Bounds on ground-state correlations in the Hubbard model with exchange on a chain with four-rings and six sites per cell at n = 1

Spin-½ electrons move on an infinite one-dimensional lattice with sites A, B, C, D, E and F in each cell. Each cell's bonds, with the far end's cell offset in brackets, are of three types:
  α: A–B, A–C, D–F, E–F
  β: B–D, B–E, C–D, C–E
  γ: F–A(1)
Each site has three bonds.

  H = Σ_bonds [−t T_ij + J S_i·S_j] + Σ_sites (U/2) q_i²,

with T_ij = Σ_σ (c†_iσ c_jσ + h.c.), q_i = n_i − 1 and S_i the spin at i. Here t = 1, J = −1 and U = 6. There is n = 1 electron per site, and e is the ground-state energy per site. What can be proved about ⟨q(B0)²⟩ and ⟨T(B0,D0)⟩ and about other local means, in any ground state averaged over the translations and point symmetries of H? Sites are named by position, so B1 is site B of cell 1.

Bounds and proved ranges are rounded outwards (lower ends down, upper ends up), and a tiny safety margin can shift even round values. Percentages and ratios come from the printed numbers.

Averaging also over spin rotations and the particle–hole symmetry changes none of the means bounded here. The state's expectation values (moments) have the given density, and obey four more kinds of constraint. Minimizing and maximizing a mean over all symmetric moments that do so is a semidefinite program, whose dual certifies the range.

Positivity: ⟨O†O⟩ ≥ 0 for every O on one bond, and for all linear combinations of the following. Operators are taken from windows: those of radius 0 to 5, counted in bonds, around the site B0 hold 1, 4, 7, 10, 14 and 17 sites. The largest supplies c_i; b_i. That of radius 3 supplies S_i; {n_i, n_i²}; c_i c_i; c†_i c_j; c_i c_j; q_i c_j; S_i c_j; c†_i c_j c_j; S_i S_j. Here a pair i, j is a bond; b_iσ = (2n_i,−σ − 1)c_iσ. Adjoints and all spin components are included. These involve 708 moments and give e ≥ −0.3924.

Energy: a ground state lies below every trial state. Uncorrelated sites, filled at random so as to minimize just the on-site terms, have energy 0. A Hartree–Fock state (local spins up to 0.50, a net spin of 0.50 per site) gives e ≤ −0.3749. A matrix-product state of bond dimension 1 gives e ≤ −0.3749, with Sᶻ = 3 per cell. So the moments' energy is held below −0.3749.

Stationarity: ⟨[H, O]⟩ = 0 for every number-conserving O. A search among O of low degree gave ten independent equations with no new moments, raising the bound to −0.3912.

Stability: the state is a ground state of H − μN for some chemical potential μ, so ⟨O†[H − μN, O]⟩ ≥ 0. This is imposed for linear combinations of one-site operators from the window of radius 3. Particle–hole symmetry allows μ = 0, so they may add or remove particles. For Hermitian O it is the sum rule ⟨[O, [H, O]]⟩ ≥ 0:
  O = q(B0) gives ⟨T(A0,B0)⟩ + 2⟨T(B0,D0)⟩ ≥ 0;
  O = Sᶻ(B0) gives 0.25⟨T(A0,B0)⟩ + (2/3)⟨S(A0)·S(B0)⟩ + 0.5⟨T(B0,D0)⟩ + (4/3)⟨S(B0)·S(D0)⟩ ≥ 0.

The table has the proved ranges as constraints are added, and then as some are weakened again.
constraints | ⟨q(B0)²⟩ | ⟨T(B0,D0)⟩ | seconds
single bonds and energy | 0.000 to 0.699 | −0.001 to 2.000 | <0.1
positivity and energy | 0.000 to 0.220 | −0.001 to 0.759 | 3
+ stationarity | 0.000 to 0.208 | −0.001 to 0.733 | 3
+ stability | 0.000 to 0.208 | −0.001 to 0.733 | 3
no energy ceiling | 0.000 to 0.304 | −0.001 to 0.893 | 3
no energy ceiling and no stability | 0.000 to 1.000 | −0.985 to 0.985 | 2
For ⟨q(B0)²⟩, stationarity narrows the range by 5.5%. With no ceiling it is 1.5 times as wide, and there stability cuts 70% of the range. For ⟨T(B0,D0)⟩, stationarity narrows the range by 3.4%. With no ceiling it is 1.2 times as wide, and there stability cuts 55% of the range.

With all constraints, and P_ij = c†_i↑ c†_i↓ c_j↓ c_j↑ + h.c., the proved ranges are these, beside uncertified values.
mean | bonds apart | proved range | best trial state | mean field
⟨q(B0)²⟩ | 0 | 0.000 to 0.208 | 0.000 | 0.000
⟨q(A0)²⟩ | 0 | 0.000 to 0.241 | 0.000 | 0.000
⟨T(B0,D0)⟩ | 1 | −0.001 to 0.733 | 0.000 | 0.000
⟨T(A0,B0)⟩ | 1 | −0.001 to 0.777 | 0.000 | 0.000
⟨T(F0,A1)⟩ | 1 | −0.001 to 1.090 | 0.000 | 0.000
⟨S(B0)·S(D0)⟩ | 1 | −0.091 to 0.250 | 0.250 | 0.250
⟨S(A0)·S(B0)⟩ | 1 | −0.128 to 0.250 | 0.250 | 0.250
⟨S(F0)·S(A1)⟩ | 1 | −0.391 to 0.250 | 0.250 | 0.250
⟨S(D0)·S(A1)⟩ | 2 | −0.462 to 0.250 | 0.250 | 0.250
⟨q(B0) q(D0)⟩ | 1 | −0.068 to 0.001 | 0.000 | 0.000
⟨q(F0) q(A1)⟩ | 1 | −0.100 to 0.021 | 0.000 | 0.000
⟨q(A0) q(B0)⟩ | 1 | −0.069 to 0.001 | 0.000 | 0.000
⟨q(D0) q(A1)⟩ | 2 | −0.040 to 0.030 | 0.000 | 0.000
⟨P(B0,D0)⟩ | 1 | −0.001 to 0.061 | 0.000 | 0.000
⟨P(F0,A1)⟩ | 1 | −0.017 to 0.093 | 0.000 | 0.000
⟨P(A0,B0)⟩ | 1 | −0.001 to 0.065 | 0.000 | 0.000

The sign of the spin correlation is left open for ⟨S(B0)·S(D0)⟩, ⟨S(A0)·S(B0)⟩, ⟨S(F0)·S(A1)⟩ and ⟨S(D0)·S(A1)⟩. The ranges exclude none of the mean-field values. The energy itself is known to 4.3% of the 0.3749 gained over the uncorrelated sites: −0.3912 ≤ e ≤ −0.3749.